Weighted Anderson clusters for the spin-(1, ½) Heisenberg cross-coupled ladder

Each cell n ∈ ℤ has spins aₙ and bₙ of lengths 1 and ½ (ħ = 1), and

H = Σₙ [aₙ·aₙ₊₁ + bₙ·bₙ₊₁ − 1.5 aₙ·bₙ + 0.5 (aₙ·bₙ₊₁ + bₙ·aₙ₊₁)].

Bound the ground-state energy per cell, e, by sharing each coupling among its copies in a finite cluster, equally and then optimally.

Gaps and percentage ranges come from the printed, rounded bounds, and the ranges are rounded outwards (lower ends down, upper ends up).

If the translates of K add up to H, then e is at least K's lowest level. All bounds are verified and rounded outwards. On the consecutive sites a₁, b₁, a₂, b₂ (written a₁…b₂), equal shares give

K = a₁·a₂ + b₁·b₂ − (3/4) (a₁·b₁ + a₂·b₂) + (1/2) (a₁·b₂ + b₁·a₂).

For total spin 0, with a₁ + b₁ of length ½ or 3/2, the matrix is [[5/12, −√2/3], [−√2/3, −11/3]]. The sectors of K begin at −(13 + √281)/8 ≈ −3.7204 for total spin 0 (2 multiplets), −2.924 for 1 (4), −1.360 for 2 (3) and 1 for 3 (1). So e ≥ −3.721.

On a₁…b₃, equal shares give

K = (1/2) (a₁·a₂ + a₂·a₃ + b₁·b₂ + b₂·b₃) − (1/2) (a₁·b₁ + a₂·b₂ + a₃·b₃) + (1/4) (a₁·b₂ + a₂·b₃ + b₁·a₂ + b₂·a₃).

The sectors of K begin at −2.525 for total spin ½ (13 multiplets), −3.1104 for 3/2 (17), −2.136 for 5/2 (12), −0.773 for 7/2 (5) and 1 for 9/2 (1). So e ≥ −3.111.

The lowest multiplet has ⟨a₁·b₁⟩ = 0.493, ⟨a₂·b₂⟩ = 0.488 and ⟨a₃·b₃⟩ = 0.493; ⟨a₁·b₂⟩ = −0.620 and ⟨a₂·b₃⟩ = −0.595; ⟨b₁·a₂⟩ = −0.595 and ⟨b₂·a₃⟩ = −0.620. To first order, moving part of a positive coupling to a copy with a higher mean, or of a negative coupling to a copy with a lower mean, raises the level. Optimizing and rounding gives

K = 0.5 a₁·a₂ + 0.5 a₂·a₃ + 0.5 b₁·b₂ + 0.5 b₂·b₃ + 0.35 a₁·b₁ − 2.2 a₂·b₂ + 0.35 a₃·b₃ + 0.2 a₁·b₂ + 0.3 a₂·b₃ + 0.3 b₁·a₂ + 0.2 b₂·a₃.

The sectors of K begin at −3.082 for total spin ½, −3.102 for 3/2, −2.130 for 5/2, −0.768 for 7/2 and 1 for 9/2. So e ≥ −3.102.

Matrix-product states of bond dimension χ give e ≤ −2.731 (χ = 2), −2.909 (χ = 4), −2.955 (χ = 8), −2.96399 (χ = 16) and −2.966 (χ = 32 to 48). For 9 of the 14 clusters tried, picked by their results, the table has the lower bound with equal shares, that level's total spin, and the bound with optimized shares. A gap is the distance to −2.966 as a fraction of |e| ≈ 2.966.

cluster | spins | states | equal shares | total spin | gap | optimized | gap | time
a₁…b₂ | 4 | 36 | −3.721 | 0 | 25% | −3.721 | 25% | 0.01 s
a₁…a₃ | 5 | 108 | −3.253 | 1 | 9.7% | −3.243 | 9.3% | 0.03 s
a₁…b₃ | 6 | 216 | −3.111 | 3/2 | 4.9% | −3.102 | 4.6% | 0.05 s
b₁…b₄ | 7 | 432 | −3.143 | 1 | 6.0% | −3.102 | 4.6% | 0.1 s
a₁…b₄ | 8 | 1296 | −3.156 | 0 | 6.4% | −3.102 | 4.6% | 0.6 s
b₁…b₅ | 9 | 2592 | −3.128 | ½ | 5.5% | −3.077 | 3.7% | 0.5 s
a₁…a₅ | 9 | 3888 | −3.093 | 1 | 4.3% | −3.052 | 2.9% | 1 s
a₁…b₅ | 10 | 7776 | −3.051 | 3/2 | 2.9% | −3.023 | 1.9% | 3 s
b₁…a₆ | 10 | 7776 | −3.119 | ½ | 5.2% | −3.052 | 2.9% | 4 s

So −3.023 ≤ e ≤ −2.966. The lower bound comes from the row a₁…b₅, whose shares are listed below. On b₁…b₅ optimizing gains 0.051. With the rest kept equal, reweighting aₙ·aₙ₊₁ and bₙ·bₙ₊₁ alone recovers 62% of the unrounded gain; aₙ·bₙ alone, 4%; aₙ·bₙ₊₁ and bₙ·aₙ₊₁ alone, 42% (separate gains need not add up).

On a₁…b₅, the rounded shares below, listed from left to right, prove e ≥ −3.023. At the optimum, some state of the lowest level gives all copies of a term one mean. The means are uncertified.

term | copies' means at equal shares | new shares | common mean at the optimum | trial state
aₙ·aₙ₊₁ | −1.45, −1.25, −1.25, −1.45 | 0.16, 0.34, 0.34, 0.16 | −1.323 | −1.291
bₙ·bₙ₊₁ | −0.39, −0.33, −0.33, −0.39 | 0.16, 0.35, 0.33, 0.16 | −0.353 | −0.343
aₙ·bₙ | 0.49, 0.49, 0.49, 0.49, 0.49 | 0.12, −0.5, −0.9, −0.34, 0.12 | 0.494 | 0.494
aₙ·bₙ₊₁ | −0.65, −0.56, −0.57, −0.63 | 0.07, 0.14, 0.18, 0.11 | −0.606 | −0.591
bₙ·aₙ₊₁ | −0.63, −0.57, −0.56, −0.65 | 0.11, 0.16, 0.15, 0.08 | −0.606 | −0.591

The classical energy is −2.5, so fluctuations deepen it by 18.6 to 21.0%. Linear spin-wave theory gives −2.9371, above [−3.023, −2.966].

With coupling J on aₙ·bₙ₊₁ and bₙ·aₙ₊₁, the cluster a₁…b₃ has these rounded best shares. The upper bounds use χ ≤ 16.

J | equal-share bound | shares of aₙ·aₙ₊₁ | bₙ·bₙ₊₁ | aₙ·bₙ | aₙ·bₙ₊₁ | bₙ·aₙ₊₁ | e ≥ | e ≤
0.25 | −2.818 | 0.5, 0.5 | 0.5, 0.5 | 0.28, −2.06, 0.28 | 0.04, 0.21 | 0.2, 0.05 | −2.797 | −2.675
0.75 | −3.423 | 0.5, 0.5 | 0.5, 0.5 | 0.44, −2.38, 0.44 | 0.335, 0.415 | 0.415, 0.335 | −3.421 | −3.265
1 | −3.75 | 0.5, 0.5 | 0.5, 0.5 | −0.5, −0.5, −0.5 | 0.5, 0.5 | 0.5, 0.5 | −3.75 | −3.575
1.5 | −4.437 | 0.5, 0.5 | 0.5, 0.5 | 0.6, −2.7, 0.6 | 0.84, 0.66 | 0.66, 0.84 | −4.430 | −4.215